Raising a lower bound a few Pauli strings at a time: 5 electrons in 4 orbitals of Cr(O)H₂⁻

Cr(O)H₂⁻, trigonal planar at the metal. It lies in the yz plane. We keep 5 electrons in 4 localized ROHF/def2-SVP orbitals of the doublet, and freeze the other 30. Filled in the mean field: 1 = d(Cr), 2 = px(O). Half filled: 3 = dxy(Cr). Empty: 4 = dxz(Cr).

Let a_p and b_p remove an up and a down electron from orbital p, and E_pq = a_p†a_q + b_p†b_q. Then H = Σ h_pq E_pq + ½ Σ (pq|rs) (E_pq E_rs − δ_qr E_ps) is defined by these rounded integrals, with h_pq = h_qp and (pq|rs) = (qp|rs) = (rs|pq). Any others are set to zero. That can drop small repulsion integrals, apart from their mean field, which we add to h. With that and the rounding, this H is only a model of the active space. Energies are in millihartree.
h11 = −2363, h22 = −1860, h33 = −2408, h44 = −2274, h24 = −207
(11|11) = 746, (11|22) = 332, (11|33) = 734, (11|44) = 671, (22|22) = 647, (22|33) = 332, (22|44) = 392, (33|33) = 803, (33|44) = 682, (44|44) = 689
(12|12) = 3, (13|13) = 20, (14|14) = 21, (23|23) = 3, (24|24) = 75, (34|34) = 27
(11|24) = 107, (22|24) = −106, (33|24) = 109, (44|24) = 86
(12|14) = 6, (23|34) = 8

Number the spin orbitals so that c_p = a_p and c_(p+4) = b_p. The Jordan–Wigner transformation gives each a qubit, with c_j = Z_1⋯Z_(j−1)(X_j + iY_j)/2, so that its occupation is (1 − Z_j)/2. Then H is this sum:
−5115.25 + 137.5 Z1 + 260.5 Z2 + 141.75 Z3 + 123 Z4 + 137.5 Z5 + 260.5 Z6 + 141.75 Z7 + 123 Z8 + 82.25 Z1Z2 + 178.5 Z1Z3 + 162.5 Z1Z4 + 186.5 Z1Z5 + 83 Z1Z6 + 183.5 Z1Z7 + 167.75 Z1Z8 + 82.25 Z2Z3 + 79.25 Z2Z4 + 83 Z2Z5 + 161.75 Z2Z6 + 83 Z2Z7 + 98 Z2Z8 − 25.25 Y2Y4 − 25.25 X2X4 + 163.75 Z3Z4 + 183.5 Z3Z5 + 83 Z3Z6 + 200.75 Z3Z7 + 170.5 Z3Z8 + 167.75 Z4Z5 + 98 Z4Z6 + 170.5 Z4Z7 + 172.25 Z4Z8 + 82.25 Z5Z6 + 178.5 Z5Z7 + 162.5 Z5Z8 + 82.25 Z6Z7 + 79.25 Z6Z8 − 25.25 Y6Y8 − 25.25 X6X8 + 163.75 Z7Z8 − 4 Y2Z3Y4 − 4 X2Z3X4 − 4 Y6Z7Y8 − 4 X6Z7X8 − 25.25 Z1Y2Z3Y4 − 25.25 Z1X2Z3X4 − 26.75 Z1Y6Z7Y8 − 26.75 Z1X6Z7X8 + 0.75 Y1Y2Y5Y6 + 0.75 Y1Y2X5X6 + 0.75 X1X2Y5Y6 + 0.75 X1X2X5X6 + 26.5 Z2Y6Z7Y8 + 26.5 Z2X6Z7X8 + 0.75 Y2Y3Y6Y7 + 0.75 Y2Y3X6X7 + 2 Y2Y3Y7Y8 + 2 Y2Y3X7X8 − 26.75 Y2Z3Y4Z5 + 26.5 Y2Z3Y4Z6 − 27.25 Y2Z3Y4Z7 − 21.5 Y2Z3Y4Z8 + 0.75 X2X3Y6Y7 + 0.75 X2X3X6X7 + 2 X2X3Y7Y8 + 2 X2X3X7X8 − 26.75 X2Z3X4Z5 + 26.5 X2Z3X4Z6 − 27.25 X2Z3X4Z7 − 21.5 X2Z3X4Z8 − 27.25 Z3Y6Z7Y8 − 27.25 Z3X6Z7X8 + 2 Y3Y4Y6Y7 + 2 Y3Y4X6X7 + 6.75 Y3Y4Y7Y8 + 6.75 Y3Y4X7X8 + 2 X3X4Y6Y7 + 2 X3X4X6X7 + 6.75 X3X4Y7Y8 + 6.75 X3X4X7X8 − 21.5 Z4Y6Z7Y8 − 21.5 Z4X6Z7X8 − 25.25 Z5Y6Z7Y8 − 25.25 Z5X6Z7X8 + 1.5 Y1Y2Y5Z6Z7Y8 + 1.5 Y1Y2X5Z6Z7X8 + 5 Y1Z2Y3Y5Z6Y7 + 5 Y1Z2Y3X5Z6X7 + 1.5 Y1Z2Z3Y4Y5Y6 + 1.5 Y1Z2Z3Y4X5X6 + 1.5 X1X2Y5Z6Z7Y8 + 1.5 X1X2X5Z6Z7X8 + 5 X1Z2X3Y5Z6Y7 + 5 X1Z2X3X5Z6X7 + 1.5 X1Z2Z3X4Y5Y6 + 1.5 X1Z2Z3X4X5X6 + 18.75 Y2Z3Y4Y6Z7Y8 + 18.75 Y2Z3Y4X6Z7X8 + 18.75 X2Z3X4Y6Z7Y8 + 18.75 X2Z3X4X6Z7X8 + 5.25 Y1Z2Z3Y4Y5Z6Z7Y8 + 5.25 Y1Z2Z3Y4X5Z6Z7X8 + 5.25 X1Z2Z3X4Y5Z6Z7Y8 + 5.25 X1Z2Z3X4X5Z6Z7X8

E₀ is the lowest energy of this finite-basis H for N↑ = 3 up and N↓ = 2 down electrons. ⟨H⟩ is linear in the moments, the expectation values of Pauli strings. As H is real, we can take the state to be real. Then strings with an odd number of Y's have moment zero, and so do those that change N↑ by an odd number. Minimizing ⟨H⟩ over all values of the moments that meet a chosen set of necessary conditions is a semidefinite program, and gives a lower bound (the moment or sum-of-squares hierarchy, or bootstrap).

The conditions that we impose are:
- Box bounds: every moment is within ±1.
- The square O†O has ⟨O†O⟩ ≥ 0 for every real combination O of the operators in a chosen basis, so that their moment matrix ⟨A†B⟩ is positive semidefinite. The basis can hold 1 and any string that is quadratic in the fermions: a single Z, or X or Y on each of two qubits with Z's between them, times i if it has one Y. The matrix has two blocks: mixed, for those that change N↑ by one, and same-spin, for the others. A moment enters the program when it first appears in H or in a condition, so a larger basis can bring new unknowns. So we test a candidate on the known part of its matrix, leaving out the operators whose products with it are new moments.
- Sum rules: ⟨(2N↑ − 6)P⟩ = ⟨(2N↓ − 4)P⟩ = 0 for every operator P that the basis can hold, where 2N↑ = 4 − Z1 − Z2 − Z3 − Z4 and 2N↓ = 4 − Z5 − Z6 − Z7 − Z8.

This H is small enough to diagonalize, so we do that first. To make a trial state, we take the main kets of the exact lowest state, and optimize and round their amplitudes. This trial state, which we don't normalize, gives an upper bound. Its kets give the qubits in order, with Z = 1 on 0 and Z = −1 on 1.
ψ = 50|01111100⟩ − 50|11010110⟩ + 49|11100101⟩ + 2|01111001⟩ + 2|11010011⟩
Its energy is U ≈ −6068.249, and its correlation energy, counted from its first ket, is 41. By the gap we mean U minus the lower bound, and by a gain or loss a rise or fall of the lower bound. We also use E₀ to judge our progress and decide when to stop.

We start with these operators in the basis:
Block same-spin: 1, Z1, Z2, Z3, Z4, Z5, Z6, Z7, Z8
The bound is then −6634.

At each step we look for single operators or small groups that would rule out the current minimizer, and shortlist them, mainly by cheap estimates that use ψ. We try each candidate by solving again, and keep the one that raises the bound most per operator. Those that we show or work through are picked afterwards: the winner, and a sample that favours large gains and violations. Choices are made before rounding, and ties or very near ties are broken arbitrarily. Gains, losses and computed bounds follow from the rounded gaps, so a very small gain or loss shows as zero. Moments, matrix entries, weights and other diagnostics are each rounded from unrounded values, so they can disagree in the last digits, or show as zero when small. Numbers are computed in floating point unless they are called proved. Proved bounds are rounded outwards, and the windows between them come from the printed numbers, as do percentages. By the minimizer we mean the optimal moments, taken near their analytic centre if they aren't unique.

The dual solution is a certificate: it writes ⟨H⟩ as the bound plus nonnegative terms, such as weighted squares. A term's slack is its value in ψ, so the slacks add up to the gap and show where the bound, or ψ, falls short. In a tight certificate, an operator's square can therefore have a large weight only if the operator nearly annihilates ψ. A certificate's split into squares isn't unique, so squares that we quote in different places can come from different splits.

Step 1. The gap is 566. We try 14 candidates, and show 7.
Terms with most slack, taking at most one from each block: 50(1 + ⟨Y2Z3Y4Z6⟩) has 50; 50(1 + ⟨X2Z3X4Z6⟩) has 50.
(a) The minimizer has ⟨Y2Y4⟩ = 1 (0.00 in ψ; coefficient −25.25 in ⟨H⟩, counting every term with this moment), ⟨Y2Z3Y4Z6⟩ = −1 (0.00 in ψ; coefficient 26.5 in ⟨H⟩) and ⟨Z3Z6⟩ = 1.00 (0.32 in ψ). For O = Y2Z3Y4 − Z3 + Z6,
⟨O†O⟩ = 3 − 2⟨Y2Y4⟩ + 2⟨Y2Z3Y4Z6⟩ − 2⟨Z3Z6⟩ = 3.00 − 2.00 − 2.00 − 2.00 = −3.00, against 2.4 in ψ.
Adding Y2Z3Y4 would constrain ⟨Y2Z3Y4Z6⟩, ⟨Y2Z3Y4⟩, ⟨Z1Y2Z3Y4⟩, ⟨Y2Y4⟩ and 3 more, whose box-bound terms have slack 50 + 16 + 16 + 15 + 9 = 106. It gains 144.
(b) The minimizer has ⟨X2X4⟩ = 1 (0.00 in ψ; coefficient −25.25 in ⟨H⟩) and ⟨X2Z3X4Z6⟩ = −1 (0.00 in ψ; coefficient 26.5 in ⟨H⟩). For O = X2Z3X4 − Z3 + Z6,
⟨O†O⟩ = 3 − 2⟨X2X4⟩ + 2⟨X2Z3X4Z6⟩ − 2⟨Z3Z6⟩ = 3.00 − 2.00 − 2.00 − 2.00 = −3.00, against 2.4 in ψ.
Adding X2Z3X4 would constrain ⟨X2Z3X4Z6⟩, ⟨X2Z3X4⟩, ⟨Z1X2Z3X4⟩, ⟨X2X4⟩ and 3 more, whose box-bound terms have slack 50 + 16 + 16 + 16 + 9 = 107. It gains 144.
Gains from other candidates: Y2Z3Y4, X2Z3X4 and Y6Z7Y8 → 339; iX2Z3Y4 → 72; iY6Z7X8 → 64; Y6Z7Y8 → 130; iY2Z3Z4Z5X6, Y2Z3Z4Z5Z6Z7Y8 and X2Z3Z4Z5X6 → 79.
We keep Y2Z3Y4. The new certificate has Y2Z3Y4 in the square of Z1 + Z3 + 0.96 Z7 − 0.27 Y2Z3Y4 + …, with weight 102.

In tables, O combines the new operators, and perhaps some already in the basis, so that its square has a negative average at the minimizer.

Step 2. The gap is 422. We try 12 candidates, and show 7.
Terms with most slack: 50(1 + ⟨X2Z3X4Z6⟩) has 50; 35(1 + ⟨Z2Y6Z7Y8⟩) has 33.
The off-diagonal moments that lower the minimizer's energy most, relative to ψ, are ⟨X2Z3X4Z7⟩ = 1 (0.00 in ψ; coefficient −27.25 in ⟨H⟩), ⟨Z3Y6Z7Y8⟩ = 1 (0.00 in ψ; coefficient −27.25 in ⟨H⟩), ⟨Z3X6Z7X8⟩ = 1 (0.00 in ψ; coefficient −27.25 in ⟨H⟩) and ⟨Z1Y6Z7Y8⟩ = 1 (0.00 in ψ; coefficient −26.75 in ⟨H⟩).
The minimizer has ⟨Y6Z7Y8⟩ = −1 (0.05 in ψ; coefficient −4 in ⟨H⟩), ⟨Z2Y6Z7Y8⟩ = −1 (−0.05 in ψ; coefficient 26.5 in ⟨H⟩) and ⟨Z2⟩ = −0.87. For O = iY2Z3Z4Z5X6 − Y2Z3Z4Z5Z6Z7Y8 − iX2Z3Z4Z5Z6Z7Y8,
⟨O†O⟩ = 3 + 2⟨Y6Z7Y8⟩ + 2⟨Z2Y6Z7Y8⟩ + 2⟨Z2⟩ = 3.00 − 2.00 − 2.00 − 1.74 = −2.74, against 1.0 in ψ.
Adding iY2Z3Z4Z5X6, Y2Z3Z4Z5Z6Z7Y8 and iX2Z3Z4Z5Z6Z7Y8 would constrain ⟨Z2Y6Z7Y8⟩ and ⟨Y6Z7Y8⟩, whose box-bound terms have slack 33 + 14 = 47. They gain 70.
Other candidates:
add | O | ⟨O†O⟩ | in ψ | gain
iY6Z7X8 | iY6Z7X8 + 0.9 Z6 − 0.8 Z8 + 0.7 | −2.1 | 2.0 | 64
Y6Z7Y8 | Z1 + Z4 − Y6Z7Y8 | −2.9 | 2.5 | 145
Y6Z7Y8, X6Z7X8 | Z1 + Z4 − 0.8 Y6Z7Y8 − 0.8 X6Z7X8 | −5.0 | 3.3 | 193
X6Z7X8 | Z1 + Z4 − X6Z7X8 | −2.9 | 2.5 | 145
iY2Z3Z4Z5X6, Y2Z3Z4Z5Z6Z7Y8, X2Z3Z4Z5X6 | iY2Z3Z4Z5X6 − Y2Z3Z4Z5Z6Z7Y8 − X2Z3Z4Z5X6 | −2.7 | 1.0 | 70
Y2Z3Z4Z5Z6Z7Y8, X2Z3Z4Z5X6, iX2Z3Z4Z5Z6Z7Y8 | Y2Z3Z4Z5Z6Z7Y8 + X2Z3Z4Z5X6 + iX2Z3Z4Z5Z6Z7Y8 | −2.7 | 1.0 | 70
We keep Y6Z7Y8.

Step 3. The gap is 277.4. We try 13 candidates, and show 7.
Terms with most slack: 50(1 + ⟨X2Z3X4Z6⟩) has 50; 48(1 + ⟨Z2X6Z7X8⟩) has 45.
Off the diagonal, the energy is lowered most by ⟨X2Z3X4Z7⟩ = 1 (0.00 in ψ; coefficient −27.25 in ⟨H⟩), ⟨Z3X6Z7X8⟩ = 1 (0.00 in ψ; coefficient −27.25 in ⟨H⟩) and ⟨Z1X6Z7X8⟩ = 1 (0.00 in ψ; coefficient −26.75 in ⟨H⟩).
The minimizer has ⟨Z3X6Z7X8⟩ = 1 (0.00 in ψ; coefficient −27.25 in ⟨H⟩), ⟨Z2X6Z7X8⟩ = −1 (−0.05 in ψ; coefficient 26.5 in ⟨H⟩) and ⟨Z2Z3⟩ = 0.44. For O = X6Z7X8 + 0.8 Z2 − 0.8 Z3,
⟨O†O⟩ = 2.28 + 1.6⟨Z2X6Z7X8⟩ − 1.6⟨Z3X6Z7X8⟩ − 1.28⟨Z2Z3⟩ = 2.28 − 1.60 − 1.60 − 0.56 = −1.48, against 1.8 in ψ.
Adding X6Z7X8 would constrain ⟨Z2X6Z7X8⟩, ⟨Y2Z3Y4X6Z7X8⟩, ⟨Z3X6Z7X8⟩ and ⟨Z1X6Z7X8⟩, whose box-bound terms have slack 45 + 19 + 6 + 5 = 75. It gains 48.9.
Other candidates:
add | O | ⟨O†O⟩ | in ψ | gain
Y2Y3, iX2Y3, X7X8 | Y2Y3 + 0.7 iX2Y3 + 0.7 X7X8 | −0.67 | 0.58 | 1.1
X2Z3X4 | X2Z3X4 − 0.8 Z5 + 0.8 Y6Z7Y8 | −1.6 | 2.3 | 50.0
X2Z3X4, X6Z7X8 | Y2Z3Y4 + X2Z3X4 + 0.9 Y6Z7Y8 + 0.9 X6Z7X8 | −4.2 | 3.5 | 99.7
iY6Z7X8 | Y6Z7Y8 + 0.9 Y2Z3Y4 − 0.5 iY6Z7X8 | −0.30 | 1.7 | 1.2
iX6Z7Y8 | Y6Z7Y8 + 0.8 Y2Z3Y4 + 0.7 iX6Z7Y8 | −0.68 | 0.73 | 3.2
Y3Z4Z5Z6Y7, X4Z5X6, X4Z5Z6Z7X8 | Y3Z4Z5Z6Y7 − 0.7 X4Z5X6 − 0.7 X4Z5Z6Z7X8 | −0.82 | 1.1 | 1.7
We keep X2Z3X4.

Step 4. The gap is 227.4. We try 12 candidates, and show 8.
The minimizer has ⟨Z3X6Z7X8⟩ = 1 (0.00 in ψ; coefficient −27.25 in ⟨H⟩), ⟨Z2X6Z7X8⟩ = −1 (−0.05 in ψ; coefficient 26.5 in ⟨H⟩) and ⟨Z2Z3⟩ = 0.76 (0.32 in ψ). For O = X6Z7X8 + 0.9 Z2 − 0.9 Z3,
⟨O†O⟩ = 2.62 + 1.8⟨Z2X6Z7X8⟩ − 1.8⟨Z3X6Z7X8⟩ − 1.62⟨Z2Z3⟩ = 2.62 − 1.80 − 1.80 − 1.23 = −2.21, against 2.0 in ψ.
Adding X6Z7X8 would constrain ⟨Z2X6Z7X8⟩, ⟨Y2Z3Y4X6Z7X8⟩, ⟨X2Z3X4X6Z7X8⟩, ⟨Z4X6Z7X8⟩ and ⟨Z3X6Z7X8⟩, whose box-bound terms have slack 50 + 19 + 19 + 5 + 1 = 94. It gains 49.7.
Other candidates:
add | O | ⟨O†O⟩ | in ψ | gain
Y2Y3, Y6Y7, iX6Y7 | Y6Y7 + 0.7 Y2Y3 + 0.7 iX6Y7 | −0.71 | 0.58 | 0.4
iX2Z3Y4 | Y2Z3Y4 + 0.9 iX2Z3Y4 + 0.8 Y6Z7Y8 − 0.6 Z4 | −0.94 | 1.1 | 26.7
iX6Z7Y8 | Y6Z7Y8 + 0.7 iX6Z7Y8 + 0.5 X2Z3X4 − 0.5 Z4 | −0.64 | 0.65 | 6.5
iY3Z4Z5X6, iY3Z4Z5Z6Z7X8, iX4Z5Z6Y7 | iX4Z5Z6Y7 + 0.7 iY3Z4Z5X6 + 0.7 iY3Z4Z5Z6Z7X8 | −0.82 | 1.1 | 1.7
Y3Z4Z5Y6, iX3Z4Z5Y6, X4Z5Z6X7 | Y3Z4Z5Y6 + 0.7 iX3Z4Z5Y6 − 0.7 X4Z5Z6X7 | −0.75 | 1.6 | 1.3
iY3Z4Z5Z6X7, iX4Z5Y6, iX4Z5Z6Z7Y8 | iY3Z4Z5Z6X7 + 0.7 iX4Z5Y6 + 0.7 iX4Z5Z6Z7Y8 | −0.82 | 1.1 | 1.7
Y3Z4Z5Z6Y7, X4Z5X6, X4Z5Z6Z7X8 | Y3Z4Z5Z6Y7 − 0.7 X4Z5X6 − 0.7 X4Z5Z6Z7X8 | −0.82 | 1.1 | 1.7
We keep X6Z7X8.

Step 5. The gap is 177.7. We try 13 candidates, and show 7.
(a) The minimizer has ⟨X2Z3X4X6Z7X8⟩ = −0.71 (0.00 in ψ; coefficient 18.75 in ⟨H⟩), ⟨X2Z3X4Z6⟩ = −0.61 (0.00 in ψ; coefficient 26.5 in ⟨H⟩), ⟨Z6⟩ = −0.95 and ⟨X6Z7X8⟩ = 0.31. For O = X6Z7X8 + 0.8 X2Z3X4 − 0.8 iY6Z7X8 + 0.5 Z6,
⟨O†O⟩ = 2.53 + 1.6⟨X2Z3X4X6Z7X8⟩ + 1.6⟨Z6⟩ + 0.8⟨X2Z3X4Z6⟩ − 0.8⟨X6Z7X8⟩ = 2.53 − 1.14 − 1.52 − 0.49 − 0.25 = −0.87, against 0.89 in ψ.
Adding iY6Z7X8 gains 40.5.
(b) The minimizer has ⟨X2Z3X4Z7⟩ = 0.91 (0.00 in ψ; coefficient −27.25 in ⟨H⟩) and ⟨Z2⟩ = −0.93. For O = X2Z3X4 − 0.7 iY2Z3X4 − 0.7 Z7,
⟨O†O⟩ = 1.98 + 1.4⟨Z2⟩ − 1.4⟨X2Z3X4Z7⟩ = 1.98 − 1.30 − 1.27 = −0.59, against 0.58 in ψ.
Adding iY2Z3X4 gains 34.2.
Gains from other candidates: Y1Y2, X1X2 and Y5Z6Z7Y8 → 2.4; X1Z2Z3X4, Y5Y6 and X5X6 → 1.8; iX2Z3Y4 → 34.2; iX6Z7Y8 → 40.5; iY3Z4Z5Z6X7, iX4Z5Y6 and iX4Z5Z6Z7Y8 → 1.7.
We keep iY6Z7X8. To see why iY6Z7X8 and X6Z7X8 go together, note that iY6Z7X8|01111100⟩ = X6Z7X8|01111100⟩. So this ket of ψ is annihilated by iY6Z7X8 − X6Z7X8. Its square averages to 0.004 in ψ, against 1.0 for iY6Z7X8 alone. The new certificate has iY6Z7X8 in the square of Z7 + Z5 + 0.94 Z8 + 0.49 iY6Z7X8 − 0.46 X6Z7X8 + …, with weight 80.

Step 6. The gap is 137.2. We try 13 candidates, and show 7.
(a) The minimizer has ⟨Z4⟩ = 0.84 (−0.35 in ψ) and ⟨X3X4Y7Y8⟩ = −1 (−0.66 in ψ; coefficient 6.75 in ⟨H⟩). For O = Y4Z5Z6Z7Y8 − 0.8 X3Z4Z5Z6X7 − 0.6 iX4Z5Z6Z7Y8,
⟨O†O⟩ = 2 + 1.6⟨X3X4Y7Y8⟩ − 1.2⟨Z4⟩ = 2.00 − 1.60 − 1.01 = −0.61, against 1.4 in ψ.
Adding X3Z4Z5Z6X7, Y4Z5Z6Z7Y8 and iX4Z5Z6Z7Y8 would constrain ⟨X3X4Y7Y8⟩, whose box-bound term has slack 2. They gain 2.8.
(b) The minimizer has ⟨X2Z3X4Z7⟩ = 0.88 (0.00 in ψ; coefficient −27.25 in ⟨H⟩) and ⟨Z2⟩ = −0.94. For O = X2Z3X4 − 0.7 iY2Z3X4 − 0.7 Z7,
⟨O†O⟩ = 1.98 + 1.4⟨Z2⟩ − 1.4⟨X2Z3X4Z7⟩ = 1.98 − 1.32 − 1.23 = −0.57, against 0.58 in ψ.
Adding iY2Z3X4 would bring in the new moment ⟨Y2Z3X4Y6Z7X8⟩. It gains 28.6.
Gains from other candidates: Y1Y2, iY1Z2Z3X4 and iX1Z2Z3Y4 → 0.3; iX2Z3Y4 → 28.6; Y1Z2Z3Z4Z5Y6, Y1Z2Z3Z4Z5Z6Z7Y8 and X4X5 → 1.3; iY3Z4Z5Z6X7, Y4Z5Z6Z7Y8 and iX4Z5Z6Z7Y8 → 2.8; iX3Z4Z5Z6Y7, iY4Z5Z6Z7X8 and X4Z5Z6Z7X8 → 2.8.
We keep iY2Z3X4. Note that iY2Z3X4|01111100⟩ = X2Z3X4|01111100⟩. So this ket of ψ is annihilated by iY2Z3X4 − X2Z3X4. Its square averages to 0 in ψ, against 1.0 for iY2Z3X4 alone. The new certificate has iY2Z3X4 in the square of iY2Z3X4 + 0.93 Z4 + 0.93 Z1 − 0.87 X2Z3X4 + …, with weight 34.

Step 7. The gap is 108.6. We try 12 candidates, and show 10.
Terms with most slack: the square of Z7 + 0.98 Z5 + 0.94 Z3 + 0.92 Z1 + … with weight 96 has 39.
(a) The minimizer has ⟨Y2Z3Y4Y6Z7Y8⟩ = −0.88 (0.00 in ψ; coefficient 18.75 in ⟨H⟩) and ⟨Z2⟩ = −0.89. For O = Y2Z3Y4 + 0.7 iX2Z3Y4 + 0.7 Y6Z7Y8,
⟨O†O⟩ = 1.98 + 1.4⟨Z2⟩ + 1.4⟨Y2Z3Y4Y6Z7Y8⟩ = 1.98 − 1.25 − 1.23 = −0.50, against 0.58 in ψ.
Adding iX2Z3Y4 would bring in the new moment ⟨X2Z3Y4Y6Z7X8⟩. It gains 6.9.
(b) The minimizer has ⟨Z6⟩ = −0.91. For O = Y6Z7Y8 + 0.7 Y2Z3Y4 + 0.7 iX6Z7Y8,
⟨O†O⟩ = 1.98 + 1.4⟨Y2Z3Y4Y6Z7Y8⟩ + 1.4⟨Z6⟩ = 1.98 − 1.23 − 1.27 = −0.52, against 0.58 in ψ.
Adding iX6Z7Y8 would bring in the new moment ⟨Y2Z3X4X6Z7Y8⟩. It gains 5.6.
Gains from other candidates: Y1Y2, X1X2 and Y5Z6Z7Y8 → 1.6; Y1Y2, X1X2 and X5Z6Z7X8 → 1.6; Y2Y3, X2X3 and X7X8 → 1.9; Y2Y3, Y3Y4 and Y7Y8 → 2.4; Y2Y3, Y3Y4 and X7X8 → 2.4; iY3Z4Z5X6, iY3Z4Z5Z6Z7X8 and iX4Z5Z6Y7 → 1.7; iY3Z4Z5Z6X7, iX4Z5Y6 and iX4Z5Z6Z7Y8 → 1.7; Y3Z4Z5Z6Y7, X4Z5X6 and X4Z5Z6Z7X8 → 1.7.
We keep iX2Z3Y4. Note that iX2Z3Y4|01111100⟩ = −Y2Z3Y4|01111100⟩. So this ket of ψ is annihilated by iX2Z3Y4 + Y2Z3Y4. Its square averages to 0 in ψ, against 1.0 for iX2Z3Y4 alone. The new certificate has iX2Z3Y4 in the square of Z1 + 0.99 Z3 + 0.9 Z7 − 0.59 Y2Z3Y4 − 0.57 iX2Z3Y4 + …, with weight 37.

Step 8. The gap is 101.7. We try 25 candidates, and show 5.
Off the diagonal, the energy is lowered most by ⟨Z5Y6Z7Y8⟩ = 0.36 (0.00 in ψ; coefficient −25.25 in ⟨H⟩), ⟨Y2Z3Y4Y6Z7Y8⟩ = −0.44 (0.00 in ψ; coefficient 18.75 in ⟨H⟩), ⟨X2Z3X4Y6Z7Y8⟩ = −0.44 (0.00 in ψ; coefficient 18.75 in ⟨H⟩) and ⟨Y2Z3Y4X6Z7X8⟩ = −0.36 (0.00 in ψ; coefficient 18.75 in ⟨H⟩).
Gains from some candidates: iX6Z7Y8 → 2.4; iX1Z2Z3Z4Y5, iY4Z5X6 and iY4Z5Z6Z7X8 → 1.3; iY3Z4Z5Z6X7, iX4Z5Y6 and iX4Z5Z6Z7Y8 → 1.7; Y3Z4Z5Z6Y7, iX3Z4Z5Z6Y7 and X4Z5X6 → 0.9; Y3Z4Z5Z6Y7, X4Z5X6 and X4Z5Z6Z7X8 → 1.7.
A larger group can help where its members can't. So when progress is slow, we may also add many of a block's operators at once, and repeatedly drop those that the certificate needs least. Of the groups along the way that are small enough for one step (never over 14) and keep over 15% of the gain that the pruning starts with, we take the one that gains most per operator. Blocks that lack fewer than four operators are left out. A dash means that the operators added gain too little to be worth pruning, or that pruning left no such group. In blocks same-spin and mixed the pruning starts from only 40 of the missing operators.
block | missing operators | gain from all | group left by pruning | its gain | per operator
same-spin | 41 | 67.1 | Y1Z2Z3Y4, X1Z2Z3X4, Y2Y3, X2X3, Y3Y4, X3X4, iX3Y4, Y5Z6Z7Y8, X5Z6Z7X8, Y6Y7, X6X7, iX6Z7Y8, Y7Y8, X7X8 | 38.5 | 2.8
mixed | 64 | 101.6 | iY1Z2Z3Z4X5, Y1Z2Z3Z4Y5, X1Z2Z3Z4X5, iX1Z2Z3Z4Y5, iY2Z3Z4Z5X6, Y2Z3Z4Z5Y6, iY2Z3Z4Z5Z6Z7X8, Y2Z3Z4Z5Z6Z7Y8, X2Z3Z4Z5X6, iX2Z3Z4Z5Y6, X2Z3Z4Z5Z6Z7X8, iX2Z3Z4Z5Z6Z7Y8, iY3Z4Z5Z6X7, Y3Z4Z5Z6Y7 | 33.8 | 2.4
We keep Y1Z2Z3Y4, X1Z2Z3X4, Y2Y3, X2X3, Y3Y4, X3X4, iX3Y4, Y5Z6Z7Y8, X5Z6Z7X8, Y6Y7, X6X7, iX6Z7Y8, Y7Y8 and X7X8.

Step 9. The gap is 63.2. We try 25 candidates, and show 11.
(a) The minimizer has ⟨Y1Y2Y5Y6⟩ = −1 (0.00 in ψ; coefficient 0.75 in ⟨H⟩), ⟨Y1Y2X5Z6Z7X8⟩ = −1 (0.00 in ψ; coefficient 1.5 in ⟨H⟩), ⟨X1X2Y5Y6⟩ = −1 (0.00 in ψ; coefficient 0.75 in ⟨H⟩), ⟨Z1Z2⟩ = 0.93, ⟨Z5X6Z7X8⟩ = −0.04 and ⟨X1X2X5Z6Z7X8⟩ = −1. For O = Y1Y2 + X1X2 + 0.8 Y5Y6 + 0.8 X5Z6Z7X8,
⟨O†O⟩ = 3.28 − 2⟨Z1Z2⟩ + 1.6⟨Y1Y2Y5Y6⟩ + 1.6⟨Y1Y2X5Z6Z7X8⟩ + 1.6⟨X1X2Y5Y6⟩ + 1.6⟨X1X2X5Z6Z7X8⟩ + 1.28⟨Z5X6Z7X8⟩ = 3.28 (diagonal) − 8.31 (cross terms) = −5.03, against 2.6 in ψ.
Adding Y1Y2, X1X2 and Y5Y6 would bring in 21 new moments. They gain 10.6, and separately they gain 3.0, 3.0 and 2.8.
(b) The minimizer has ⟨Y1Y2X5X6⟩ = −1 (0.00 in ψ; coefficient 0.75 in ⟨H⟩) and ⟨X1X2X5X6⟩ = −1 (0.00 in ψ; coefficient 0.75 in ⟨H⟩). For O = Y1Y2 + X1X2 + X5X6,
⟨O†O⟩ = 3 − 2⟨Z1Z2⟩ + 2⟨Y1Y2X5X6⟩ + 2⟨X1X2X5X6⟩ = 3.00 − 1.86 − 2.00 − 2.00 = −2.86, against 2.4 in ψ.
Adding Y1Y2, X1X2 and X5X6 would bring in 21 new moments. They gain 10.6, and separately they gain 3.0, 3.0 and 2.8.
Gains from other candidates: Y1Y2 → 3.0; Y1Y2 and X1X2 → 6.4; Y1Y2, Y5Y6 and X5X6 → 9.6; iY1Z2Z3X4 → 2.6; X1X2 → 3.0; X1X2, Y5Y6 and X5X6 → 9.6; iY2X3 → 0.0; iX6Y7 → 0.1; iY1Z2Z3Z4X5, Y2Z3Z4Z5Z6Z7Y8 and iX2Z3Z4Z5Z6Z7Y8 → 0.7.
We keep Y1Y2, X1X2 and Y5Y6. The new certificate has Y1Y2 in the square of Y1Z2Z3Y4 + X1Z2Z3X4 + 0.96 Y5Z6Z7Y8 + 0.96 X5Z6Z7X8 + 0.86 Y1Y2 + …, with weight 0.91, and its cross terms with Y1Y2 supply all of the coefficient 1.5 of ⟨Y1Y2X5Z6Z7X8⟩ in ⟨H⟩.

If a square averages to −v at the minimizer, forcing it up to zero should raise the bound by about kv²/2, where k is its stiffness. A new operator often gains more than that, since it allows other squares too. One extra solve gives the stiffness of every square: 1/k = gᵀ(∇²Φ)⁻¹g, where g is the gradient of that average with respect to the independent moments, and Φ = −μ Σ log det is the interior-point solver's barrier, summed over the blocks and scalar inequalities, at the central path's point with μ = gap/200. These estimates can be a poor guide, so we leave them out at steps where box bounds account for much of the gap.

Step 10. The gap is 52.6. We try 21 candidates, and show 7.
Terms with most slack: the square of Z3 + 0.99 Z1 + 0.97 Z7 + 0.93 Z5 + … with weight 90 has 28.
Off the diagonal, the energy is lowered most by ⟨Y2Z3Y4X6Z7X8⟩ = −0.39 (0.00 in ψ; coefficient 18.75 in ⟨H⟩), ⟨X2Z3X4X6Z7X8⟩ = −0.39 (0.00 in ψ; coefficient 18.75 in ⟨H⟩) and ⟨Y2Z3Y4Y6Z7Y8⟩ = −0.39 (0.00 in ψ; coefficient 18.75 in ⟨H⟩).
add | lowest eigenvector of the enlarged matrix | eigenvalue −v | eigenvector's square in ψ | k | kv²/2 | gain
iY1Z2Z3X4 | 0.6 X1Z2Z3X4 − 0.5 iY1Z2Z3X4 + 0.4 Y5Z6Z7Y8 + 0.4 X5Z6Z7X8 + … | −0.31 | 0.18 | 53 | 2.5 | 2.5
iY2X3 | 0.7 X2X3 − 0.5 iY2X3 + 0.3 Y6Y7 + 0.3 X6X7 + … | −0.10 | 0.37 | 3.1 | <0.1 | 0.1
iY3X4 | 0.6 X3X4 + 0.5 Y7Y8 + 0.5 X7X8 − 0.3 iY3X4 + … | −0.064 | 0.18 | 41 | 0.1 | 0.5
X5X6 | 0.6 X5X6 + 0.4 Y1Y2 + 0.4 X1X2 + 0.3 Y1Z2Z3Y4 + … | −1.4 | 0.77 | 4.4 | 4.3 | 4.1
iY6X7 | 0.6 X6X7 − 0.5 iY6X7 + 0.4 Y2Y3 + 0.4 X2X3 + … | −0.22 | 0.30 | 3.2 | 0.1 | 0.1
iX6Y7 | 0.6 Y6Y7 + 0.5 iX6Y7 + 0.4 Y2Y3 + 0.4 X2X3 + … | −0.22 | 0.31 | 3.3 | 0.1 | 0.1
iY1Z2Z3Z4X5, X1Z2Z3Z4X5, iX3Z4Z5Z6Y7 | 0.7 iY1Z2Z3Z4X5 + 0.5 iX3Z4Z5Z6Y7 − 0.5 X1Z2Z3Z4X5 | −0.31 | 0.27 | 79 | 3.8 | 1.8
We keep X5X6.

Step 11. The gap is 48.5. We try 20 candidates, and show 8.
(a) The minimizer has ⟨Z1⟩ = −0.90 (−0.32 in ψ) and ⟨Y1Z2Y3X5Z6X7⟩ = −1 (−0.68 in ψ; coefficient 5 in ⟨H⟩). For O = iY1Z2Z3Z4Z5Z6X7 − 0.7 X1Z2Z3Z4Z5Z6X7 + 0.7 iX3Z4Y5,
⟨O†O⟩ = 1.98 + 1.4⟨Z1⟩ + 1.4⟨Y1Z2Y3X5Z6X7⟩ = 1.98 − 1.26 − 1.40 = −0.68, against 0.58 in ψ.
Adding iY1Z2Z3Z4Z5Z6X7, X1Z2Z3Z4Z5Z6X7 and iX3Z4Y5 would give the enlarged matrix the lowest eigenvalue −0.35, whose eigenvector's square has stiffness 81, which suggests a gain of 5.0. They gain 2.1.
(b) The minimizer has ⟨Z5Z8⟩ = −0.09, ⟨X1Z2Z3X4Y5Z6Z7Y8⟩ = −0.61 and ⟨X1Z2Z3X4X5Z6Z7X8⟩ = −0.61. For O = X1Z2Z3X4 − 0.7 iY1Z2Z3X4 + 0.5 Y5Z6Z7Y8 + 0.5 X5Z6Z7X8,
⟨O†O⟩ = 1.99 + 1.4⟨Z1⟩ + ⟨X1Z2Z3X4Y5Z6Z7Y8⟩ + ⟨X1Z2Z3X4X5Z6Z7X8⟩ − 0.5⟨Z5Z8⟩ = 1.99 − 1.26 − 0.61 − 0.61 + 0.05 = −0.44, against 0.38 in ψ.
Adding iY1Z2Z3X4 would bring in the new moments ⟨Y1Z2Z3X4Y6Z7X8⟩ and ⟨Y1Z2Z3X4X6Z7Y8⟩, and give eigenvalue −0.32 and stiffness 61, so we expect 3.1. It gains 2.8.
Gains from other candidates: iY1X2 → 0.0; iX1Y2 → 0.0; iX1Z2Z3Y4 → 2.8; iX2Y3 → 0.2; iY5X6 → 0.8; iX5Z6Z7Y8 → 0.1.
We keep iY1Z2Z3X4.

Step 12. The gap is 45.7. We try 38 candidates, and show 5.
Gains from some candidates: iX1Z2Z3Y4 → 0.5; iY3X4 → 0.4; iX6Y7 → 0.1; Y1Z2Z3Z4Z5Z6Y7, iX1Z2Z3Z4Z5Z6Y7 and iY3Z4X5 → 1.1; Y1Z2Z3Z4Z5Z6Y7, iY3Z4X5 and X3Z4X5 → 0.8.
We again add many operators at once and prune them. In block mixed the pruning starts from only 40 of the missing operators.
block | missing operators | gain from all | group left by pruning | its gain | per operator
same-spin | 22 | 11.1 | Y1Z2Y3, X1Z2X3, Y5Z6Y7, X5Z6X7 | 8.9 | 2.2
mixed | 64 | 45.6 | iY2Z3Z4Z5X6, Y2Z3Z4Z5Y6, X2Z3Z4Z5X6, iX2Z3Z4Z5Y6 | 9.0 | 2.3
We keep iY2Z3Z4Z5X6, Y2Z3Z4Z5Y6, X2Z3Z4Z5X6 and iX2Z3Z4Z5Y6.

Step 13. The gap is 36.7. We try 30 candidates, and show 11.
The minimizer has ⟨Y2Z3X4Y6Z7X8⟩ = 0.28 (0.00 in ψ; coefficient 0 in ⟨H⟩), ⟨Y2Z3Y4Y6Z7Y8⟩ = −0.22 (0.00 in ψ; coefficient 18.75 in ⟨H⟩), ⟨Z2⟩ = −0.901 and ⟨Z4Z8⟩ = −0.57. For O = iY2Z3Z4Z5X6 − 0.9 X2Z3Z4Z5X6 + 0.5 iY4Z5Z6Z7X8 + 0.5 iX4Z5Z6Z7Y8,
⟨O†O⟩ = 2.31 + 1.8⟨Z2⟩ − ⟨Y2Z3X4Y6Z7X8⟩ + ⟨Y2Z3Y4Y6Z7Y8⟩ + 0.5⟨Z4Z8⟩ = 2.310 − 1.622 − 0.280 − 0.220 − 0.285 = −0.097, against 0.011 in ψ.
Adding iY4Z5Z6Z7X8 and iX4Z5Z6Z7Y8 would give eigenvalue −0.20 and stiffness 140, so we expect 2.8. They gain 5.2, and separately they gain 2.2 and 2.2.
Gains from other candidates: iY1X2 → 0.1; iX1Z2Z3Y4 → 0.5; iY3X4 → 0.4; iX5Y6 → 0.1; iY6X7 → 0.1; Y3Z4Z5Z6Y7, iX3Z4Z5Z6Y7 and iY4Z5Z6Z7X8 → 2.2; iY4Z5Z6Z7X8 → 2.2; Y4Z5Z6Z7Y8 and X4Z5Z6Z7X8 → 5.2; Y4Z5Z6Z7Y8 and iX4Z5Z6Z7Y8 → 4.4; iX4Z5Z6Z7Y8 → 2.2.
We keep iY4Z5Z6Z7X8 and iX4Z5Z6Z7Y8. The new certificate has iY4Z5Z6Z7X8 in the square of iY2Z3Z4Z5X6 + iX2Z3Z4Z5Y6 + Y2Z3Z4Z5Y6 + 0.2 iY4Z5Z6Z7X8 + …, with weight 25, and its cross terms with iY4Z5Z6Z7X8 supply 10 of the coefficient 18.75 of ⟨X2Z3X4X6Z7X8⟩ in ⟨H⟩.

Step 14. The gap is 31.5. We try 31 candidates, and show 9.
Terms with most slack: the square of Z7 + 0.93 Z5 + 0.86 Z3 + 0.79 Z1 + … with weight 64 has 13.
Off the diagonal, the energy is lowered most by ⟨Z5Y6Z7Y8⟩ = 0.28 (0.00 in ψ; coefficient −25.25 in ⟨H⟩), ⟨Z5X6Z7X8⟩ = 0.28 (0.00 in ψ; coefficient −25.25 in ⟨H⟩), ⟨Y2Z3Y4Z6⟩ = −0.25 (0.00 in ψ; coefficient 26.5 in ⟨H⟩) and ⟨X2Z3X4Z6⟩ = −0.25 (0.00 in ψ; coefficient 26.5 in ⟨H⟩).
add | eigenvector | −v | in ψ | k | kv²/2 | gain
iX1Z2Z3Y4 | 0.6 Y1Z2Z3Y4 + 0.5 iX1Z2Z3Y4 + 0.4 iY1Z2Z3X4 − 0.3 X1Z2Z3X4 + … | −0.30 | 0.019 | 21 | 0.9 | 0.5
iX5Y6 | 0.5 X5X6 − 0.5 iX5Y6 + 0.4 Y1Y2 + 0.4 X1X2 + … | −0.21 | 0.37 | 5.5 | 0.1 | 0.2
iX6Y7 | 0.6 Y6Y7 + 0.5 iX6Y7 + 0.4 Y2Y3 + 0.4 X2X3 + … | −0.27 | 0.33 | 2.3 | 0.1 | 0.2
Y1Z2Z3Z4Y5, iX1Z2Z3Z4Y5, X3Z4Z5Z6X7 | 0.7 Y1Z2Z3Z4Y5 − 0.5 X3Z4Z5Z6X7 + 0.5 iX1Z2Z3Z4Y5 + 0.2 iY4Z5Z6Z7X8 + … | −0.26 | 0.19 | 42 | 1.4 | 1.3
Y2Z3Z4Z5Z6Z7Y8, iX2Z3Z4Z5Z6Z7Y8 | 0.5 iY2Z3Z4Z5X6 − 0.5 X2Z3Z4Z5X6 − 0.5 iX2Z3Z4Z5Z6Z7Y8 − 0.5 Y2Z3Z4Z5Z6Z7Y8 + … | −0.091 | 0.0002 | 430 | 1.8 | 2.8
iX3Z4Z5Z6Y7 | 0.7 iY2Z3Z4Z5X6 + 0.5 iX3Z4Z5Z6Y7 + 0.3 Y2Z3Z4Z5Y6 − 0.3 X2Z3Z4Z5X6 + … | −0.18 | 0.13 | 1.8 | <0.1 | 0.0
Y4Z5Z6Z7Y8, X4Z5Z6Z7X8 | 0.5 Y4Z5Z6Z7Y8 − 0.5 X4Z5Z6Z7X8 + 0.3 Y2Z3Z4Z5Y6 − 0.3 X2Z3Z4Z5X6 + … | −0.34 | 0.020 | 64 | 3.7 | 3.9
X4Z5X6, iX4Z5Y6 | 0.5 Y2Z3Z4Z5Y6 + 0.5 iY2Z3Z4Z5X6 − 0.4 iX4Z5Y6 + 0.4 X4Z5X6 + … | −0.080 | 0.0016 | 490 | 1.6 | 2.6
X4Z5Z6Z7X8 | 0.5 X2Z3Z4Z5X6 − 0.5 iY2Z3Z4Z5X6 − 0.5 Y2Z3Z4Z5Y6 + 0.3 X4Z5Z6Z7X8 + … | −0.063 | 0.074 | 340 | 0.7 | 1.4
We keep Y4Z5Z6Z7Y8 and X4Z5Z6Z7X8. Note that Y4Z5Z6Z7Y8|01111100⟩ = X4Z5Z6Z7X8|01111100⟩. So this ket of ψ is annihilated by Y4Z5Z6Z7Y8 − X4Z5Z6Z7X8. Its square averages to 0.004 in ψ, against 1.0 for Y4Z5Z6Z7Y8 alone. The new certificate has Y4Z5Z6Z7Y8 in the square of Y2Z3Z4Z5Y6 − X2Z3Z4Z5X6 + 0.96 iY2Z3Z4Z5X6 + 0.62 Y4Z5Z6Z7Y8 − 0.62 X4Z5Z6Z7X8 + …, with weight 5.7, and its cross terms with Y4Z5Z6Z7Y8 supply 7.0 of the coefficient 18.75 of ⟨X2Z3X4Y6Z7Y8⟩ in ⟨H⟩.

Step 15. The gap is 27.63. We try 31 candidates, and show 10.
add | eigenvector | −v | in ψ | k | kv²/2 | gain
iX1Z2Z3Y4 | 0.6 Y1Z2Z3Y4 + 0.5 iX1Z2Z3Y4 + 0.4 iY1Z2Z3X4 − 0.3 X1Z2Z3X4 + … | −0.30 | 0.017 | 19 | 0.86 | 0.45
iX5Y6 | 0.6 X5X6 − 0.5 iX5Y6 + 0.4 Y1Y2 + 0.4 X1X2 + … | −0.21 | 0.38 | 5.0 | 0.11 | 0.19
iY6X7 | 0.6 X6X7 − 0.5 iY6X7 + 0.4 Y2Y3 + 0.4 X2X3 + … | −0.26 | 0.33 | 2.0 | 0.07 | 0.12
iX6Y7 | 0.6 Y6Y7 + 0.5 iX6Y7 + 0.4 Y2Y3 + 0.4 X2X3 + … | −0.26 | 0.33 | 2.0 | 0.07 | 0.12
iY2Z3Z4Z5Z6Z7X8 | 0.4 X4Z5Z6Z7X8 − 0.4 Y4Z5Z6Z7Y8 − 0.4 iX2Z3Z4Z5Y6 + 0.2 iY2Z3Z4Z5Z6Z7X8 + … | −0.022 | 0.031 | 720 | 0.17 | 0.81
iX2Z3Z4Z5Z6Z7Y8 | 0.4 Y4Z5Z6Z7Y8 − 0.4 X4Z5Z6Z7X8 + 0.4 iY2Z3Z4Z5X6 − 0.2 iX2Z3Z4Z5Z6Z7Y8 + … | −0.022 | 0.031 | 720 | 0.17 | 0.81
iY4Z5X6, Y4Z5Y6 | 0.5 X2Z3Z4Z5X6 − 0.5 iX2Z3Z4Z5Y6 + 0.5 iY4Z5X6 + 0.5 Y4Z5Y6 + … | −0.11 | 0.011 | 500 | 3.0 | 4.29
X4Z5X6 | 0.4 Y2Z3Z4Z5Y6 + 0.4 iY4Z5Z6Z7X8 + 0.4 iX4Z5Z6Z7Y8 + 0.1 X4Z5X6 + … | −0.019 | 0.038 | 910 | 0.16 | 0.84
X4Z5X6, iX4Z5Y6 | 0.5 iY2Z3Z4Z5X6 + 0.5 Y2Z3Z4Z5Y6 + 0.5 X4Z5X6 − 0.5 iX4Z5Y6 + … | −0.11 | 0.011 | 500 | 3.0 | 4.29
iX4Z5Y6 | 0.4 iY2Z3Z4Z5X6 + 0.4 Y4Z5Z6Z7Y8 − 0.4 X4Z5Z6Z7X8 − 0.1 iX4Z5Y6 + … | −0.019 | 0.038 | 910 | 0.16 | 0.84
We keep iY4Z5X6 and Y4Z5Y6. The new certificate has iY4Z5X6 in the square of iX2Z3Z4Z5Y6 − X2Z3Z4Z5X6 + 0.9 Y2Z3Z4Z5Y6 − 0.3 iY4Z5X6 + …, with weight 39, and its cross terms with iY4Z5X6 supply 23 of the coefficient 26.5 of ⟨X2Z3X4Z6⟩ in ⟨H⟩.

Step 16. The gap is 23.34. We try 31 candidates, and show 10.
Off the diagonal, the energy is lowered most by ⟨Z5Y6Z7Y8⟩ = 0.25 (0.00 in ψ; coefficient −25.25 in ⟨H⟩), ⟨Z5X6Z7X8⟩ = 0.25 (0.00 in ψ; coefficient −25.25 in ⟨H⟩), ⟨X2Z3X4Z7⟩ = 0.20 (0.00 in ψ; coefficient −27.25 in ⟨H⟩) and ⟨Y2Z3Y4Z6⟩ = −0.17 (0.00 in ψ; coefficient 26.5 in ⟨H⟩).
add | O | ⟨O†O⟩ | in ψ | gain
iY1X2 | Y1Y2 + 0.6 iY1X2 + 0.5 X1X2 + 0.3 Y5Y6 + 0.3 X5X6 | −0.14 | 0.52 | 0.09
iX1Z2Z3Y4 | Y1Z2Z3Y4 + 0.6 iX1Z2Z3Y4 + 0.5 Y5Z6Z7Y8 + 0.5 X5Z6Z7X8 | −0.28 | 0.31 | 0.47
iY5X6 | Y5Y6 + 0.8 iY5X6 + 0.7 Y1Y2 + 0.7 X1X2 | −0.39 | 0.71 | 0.30
iX5Y6 | X5X6 − 0.8 iX5Y6 + 0.7 Y1Y2 + 0.7 X1X2 | −0.39 | 0.71 | 0.30
iX6Y7 | Y6Y7 + 0.8 iX6Y7 + 0.5 Y2Y3 + 0.5 X2X3 | −0.41 | 0.38 | 0.21
Y2Z3Z4Z5Z6Z7Y8, iX2Z3Z4Z5Z6Z7Y8 | iY2Z3Z4Z5X6 − Y2Z3Z4Z5Z6Z7Y8 − X2Z3Z4Z5X6 − iX2Z3Z4Z5Z6Z7Y8 | −0.16 | 0 | 1.81
Y3Z4Z5Z6Y7, iX3Z4Z5Z6Y7 | iY2Z3Z4Z5X6 − X2Z3Z4Z5X6 + 0.6 Y3Z4Z5Z6Y7 + 0.6 iX3Z4Z5Z6Y7 | −0.61 | 0.49 | 0.20
X3Z4Z5Z6X7 | Y2Z3Z4Z5Y6 + 0.8 iX2Z3Z4Z5Y6 − 0.7 X3Z4Z5Z6X7 + 0.5 Y4Z5Z6Z7Y8 | −0.32 | 0.32 | 0.00
iX3Z4Z5Z6Y7 | iY2Z3Z4Z5X6 − 0.8 X2Z3Z4Z5X6 + 0.7 iX3Z4Z5Z6Y7 + 0.5 iY4Z5Z6Z7X8 | −0.32 | 0.32 | 0.00
X4Z5X6, iX4Z5Y6 | iY4Z5X6 + Y4Z5Y6 − X4Z5X6 + iX4Z5Y6 | −0.55 | 0 | 6.20
We keep X4Z5X6 and iX4Z5Y6. Note that X4Z5X6|01111100⟩ = iX4Z5Y6|01111100⟩. So this ket of ψ is annihilated by X4Z5X6 − iX4Z5Y6. Its square averages to 0.004 in ψ, against 1.0 for X4Z5X6 alone. The new certificate has X4Z5X6 in the square of Y2Z3Z4Z5Y6 + iY2Z3Z4Z5X6 − 0.98 X2Z3Z4Z5X6 + 0.64 X4Z5X6 − 0.64 iX4Z5Y6 + …, with weight 24.

With 38 operators added, the bound is −6085.39 and the gap is 17.14. We stop here to keep the program small.

Gains from completing one block: same-spin → 11.19; mixed → 17.01.
Putting every allowed operator into the basis would leave a gap of 0.132.

To see which of the first 15 choices still matter, we take each out of the final basis in turn:
operators | gain when added | loss if removed now
Y2Z3Y4 | 144 | 7.05
Y6Z7Y8 | 145 | 57.4
X2Z3X4 | 50.0 | 7.02
X6Z7X8 | 49.7 | 57.4
iY6Z7X8 | 40.5 | 8.91
iY2Z3X4 | 28.6 | 2.89
iX2Z3Y4 | 6.9 | 2.89
Y1Z2Z3Y4, X1Z2Z3X4, Y2Y3, X2X3, Y3Y4, X3X4, iX3Y4, Y5Z6Z7Y8, X5Z6Z7X8, Y6Y7, X6X7, iX6Z7Y8, Y7Y8, X7X8 | 38.5 | 59.3
Y1Y2, X1X2, Y5Y6 | 10.6 | 11.65
X5X6 | 4.1 | 4.02
iY1Z2Z3X4 | 2.8 | 3.88
iY2Z3Z4Z5X6, Y2Z3Z4Z5Y6, X2Z3Z4Z5X6, iX2Z3Z4Z5Y6 | 9.0 | 25.1
iY4Z5Z6Z7X8, iX4Z5Z6Z7Y8 | 5.2 | 9.22
Y4Z5Z6Z7Y8, X4Z5Z6Z7X8 | 3.9 | 9.22
iY4Z5X6, Y4Z5Y6 | 4.29 | 6.20

A cheaper search takes the candidate with the highest score per operator at each step, without trying the others. Let −v be the lowest eigenvalue that the candidate's block would have at the minimizer, and s the average in ψ of that eigenvector's square. From the same start, each score picks up to 21 operators, and stops sooner if it finds no candidate that fits. These are its picks, and the gap after each:
By the violation v: Y2Z3Y4 → 422; Y6Z7Y8 → 277.4; X2Z3X4 → 227.4; X6Z7X8 → 177.7; iY6Z7X8 → 137.2; iY2Z3X4 → 108.6; iX2Z3Y4 → 101.7; iX6Z7Y8 → 99.3; Y1Y2, X1X2 and Y5Y6 → 98.3; X5X6 → 96.8; Y5Z6Z7Y8 → 94.5; Y1Z2Z3Y4 → 90.5; X5Z6Z7X8 → 87.3; X1Z2Z3X4 → 83.8; Y2Y3, Y7Y8 and X7X8 → 81.7; X2X3 → 77.5; Y3Y4 → 69.2.
By the relative violation v/(v + s): Y2Z3Y4 → 422; Y6Z7Y8 → 277.4; X2Z3X4 → 227.4; X6Z7X8 → 177.7; iY6Z7X8 → 137.2; iX6Z7Y8 → 126.0; iY2Z3X4 → 103.0; iX2Z3Y4 → 99.3; Y1Z2Y3, X1Z2X3 and Y5Z6Y7 → 94.4; X5Z6X7 → 89.2; iY5Z6X7 → 89.0; Y1Y2, X1X2 and Y5Y6 → 88.0; X5Z6Z7X8 → 85.7; Y1Z2Z3Y4 → 83.3; Y5Z6Z7Y8 → 79.5; X5X6 → 76.4; X1Z2Z3X4 → 72.2.
By their product v²/(v + s): Y2Z3Y4 → 422; Y6Z7Y8 → 277.4; X2Z3X4 → 227.4; X6Z7X8 → 177.7; iY6Z7X8 → 137.2; iX6Z7Y8 → 126.0; iY2Z3X4 → 103.0; iX2Z3Y4 → 99.3; Y1Z2Y3, X1Z2X3 and Y5Z6Y7 → 94.4; X5Z6X7 → 89.2; Y1Y2, X1X2 and Y5Y6 → 88.4; X5X6 → 86.8; Y1Z2Z3Y4 and Y5Z6Z7Y8 → 80.7; X5Z6Z7X8 → 77.3; X1Z2Z3X4 → 73.7; iY5Z6X7 → 72.2.
The search above, which also added many operators at once and pruned them, left 63.2 after 21 operators.

The sum-of-squares certificate for the conditions that we chose, rounded to rational numbers and verified in exact arithmetic, proves E₀ ≥ −6085.40. These are some of its main squares:
weight | operator | slack
87 | Z3 + 0.88 Z1 + 0.84 Z4 + 1.35 + … | 3.2
56 | iX2Z3Z4Z5Y6 − X2Z3Z4Z5X6 + iY2Z3Z4Z5X6 + Y2Z3Z4Z5Y6 + … | <0.0001
15 | X6Z7X8 − 0.99 iY6Z7X8 − 0.78 iX6Z7Y8 − 0.77 Y6Z7Y8 + … | 0.04
10 | Z1 − 0.95 Z7 + 0.64 Z4 + 1.05 + … | 0.5
5.7 | X4Z5X6 − iX4Z5Y6 − 0.91 Y4Z5Y6 − 0.91 iY4Z5X6 + … | 0.0003
4.3 | Y4Z5Z6Z7Y8 − X4Z5Z6Z7X8 − 0.98 iX4Z5Z6Z7Y8 − 0.98 iY4Z5Z6Z7X8 + … | 0.1

With the trial state, we have proved −6085.40 ≤ E₀ ≤ −6068.24, a window of 17.16, or 42% of ψ's correlation energy. Our earlier diagonalization gave E₀ ≈ −6068.38, so the lower bound is off by 17.02 and the upper by 0.14.